Freezing one spin at a time: a lower bound for a C₁₁H₁₁ anion with one hexagon in the Hubbard model

The neutral parent is C₁₁H₁₁, with the SMILES [CH2]C(=CC=C)c1ccccc1. Its 11 carbons, numbered in that order, have one π orbital each, and the 11 bonds are 1–2–3–4–5, 6–7–8–9–10–11, 2–6 and 6–11. The Hamiltonian is H = −t Σ hᵢⱼ + U Σ nᵢ↑nᵢ↓, where hᵢⱼ = Σσ (c†ᵢσ cⱼσ + h.c.) hops along a bond. Here t = 1 and U = 2, so energies are in units of t.

We bound E₀, the lowest energy of this finite lattice model with 12 π electrons, from below using only 11×11 matrices.

Bounds are rounded outwards (lower ones down, upper ones up), unless marked “about”. Gaps and percentages come from the printed numbers.

The Hückel levels are ±2.222, ±1.732, ±1.240, ±1, ±0.726 and 0, so 12 free electrons close a shell below a gap of 0.726. Minimizing the one-body part and the interaction separately gives about −11.84. From above, the best determinant found, which breaks spin symmetry with |n↑ − n↓| up to 0.44, gives −7.217 and a Lanczos vector of spin 0 over 213,444 determinants gives E₀ ≤ −7.944, a correlation energy of 0.727.

Every multiplet has a state with six electrons of each spin. Write H = H↑ + H↓, where H↑ has the up spins' one-body terms and half of the interaction. The down electrons don't move in H↑ (a Falicov–Kimball model), so its minimum is found by freezing them on six atoms, raising those by 1, and filling the lowest six levels. H↓ has the same minimum. There are 462 patterns, in 280 symmetry classes, and all were bounded in interval arithmetic in 0.02 s. These are the lowest eight and the highest two. A bond is cut if just one of its ends holds a frozen electron.

frozen on | equivalent patterns | bonds cut | moving electrons there | energy ≥
{2, 4, 6, 7, 9, 11} | 1 | 8 | 2.24 | −4.3185
{2, 4, 7, 8, 9, 11} | 2 | 9 | 2.25 | −4.3143
{2, 4, 6, 7, 8, 10} | 2 | 8 | 2.29 | −4.2866
{2, 4, 6, 8, 9, 10} | 1 | 8 | 2.31 | −4.2786
{2, 4, 7, 8, 10, 11} | 1 | 9 | 2.35 | −4.2566
{2, 4, 6, 7, 9, 10} | 2 | 8 | 2.35 | −4.2533
{2, 4, 7, 8, 9, 10} | 2 | 7 | 2.36 | −4.2425
{2, 4, 6, 7, 8, 11} | 2 | 6 | 2.38 | −4.2336
{1, 2, 3, 4, 5, 6} | 1 | 2 | not unique | −3.5329
{1, 2, 3, 4, 5, 9} | 1 | 3 | not unique | −3.5322

With {2, 4, 6, 7, 9, 11} frozen, the filled levels are −1.567, −1.303, −0.726, −0.618, −0.105 and 0, and the next is 1.436. Before rounding, the filled levels add up to the table's first energy, so E₀ ≥ 2×(−4.3185) = −8.6370. That closes 82% of the distance from −11.84 to the upper bound and leaves 95% of the correlation energy.

Nothing yet makes the frozen and the moving electrons share one density, as the two spins do at Sᶻ = 0 in any multiplet. Adding Σ wᵢ(nᵢ↑ − nᵢ↓) to H↑ and subtracting it from H↓ leaves H unchanged, and keeps the halves mirror images. A moving electron now pays wᵢ and a frozen one −wᵢ. The table gives mean densities per spin and atom for the pattern above, each rounded on its own, and tuned values of w, with w₁ = 0.

equivalent atoms | frozen | moving | trial state | w
1 | 0 | 0.82 | 0.61 | 0
2 | 1 | 0.35 | 0.55 | −0.14
3 | 0 | 0.76 | 0.64 | −0.05
4 | 1 | 0.32 | 0.55 | −0.14
5 | 0 | 0.80 | 0.61 | −0.01
6 | 1 | 0.52 | 0.50 | −0.14
7, 11 | 1 | 0.36 | 0.51 | −0.13
8, 10 | 0 | 0.69 | 0.50 | −0.14
9 | 1 | 0.34 | 0.51 | −0.13

lowest patterns now | bonds cut | filled levels' sum ≥ | Σw over the pattern | energy ≥
{1, 2, 5, 7, 9, 11} | 9 | −4.6440 | −0.54 | −4.1040
{1, 4, 5, 6, 8, 10} | 9 | −4.6712 | −0.57 | −4.1012
{2, 3, 5, 7, 9, 11} | 10 | −4.6909 | −0.59 | −4.1009
{1, 2, 4, 7, 9, 11} | 10 | −4.7705 | −0.67 | −4.1005
{1, 2, 5, 6, 8, 10} | 8 | −4.6681 | −0.57 | −4.0981
{1, 2, 4, 6, 8, 10} | 9 | −4.7980 | −0.7 | −4.0980

So E₀ ≥ 2×(−4.1040) = −8.2080, and the gap shrinks by 62%, to 36% of the correlation energy. For other U and electron numbers N the same steps give:

U | N | a lowest pattern at w = 0 | bonds cut | E₀ ≥ | with tuned w | E₀ ≤ (determinant)
−4 | 12 | {1, 3, 5, 6, 8, 10} | 11 | −31.359 | −31.086 | −29.126
0.5 | 12 | {2, 4, 6, 7, 9, 11} | 8 | −12.392 | −12.245 | −12.175
4 | 12 | {2, 4, 6, 7, 9, 11} | 8 | −4.692 | −4.141 | −1.966
8 | 12 | {2, 4, 6, 7, 9, 11} | 8 | 1.303 | 1.844 | 4.254
16 | 12 | {2, 4, 6, 7, 9, 11} | 8 | 10.774 | 11.214 | 13.263
2 | 10 | {1, 3, 5, 8, 10} | 8 | −10.637 | −10.208 | −9.217
2 | 14 | {4, 6, 7, 8, 9, 10, 11} | 3 | −4.797 | −4.340 | −3.409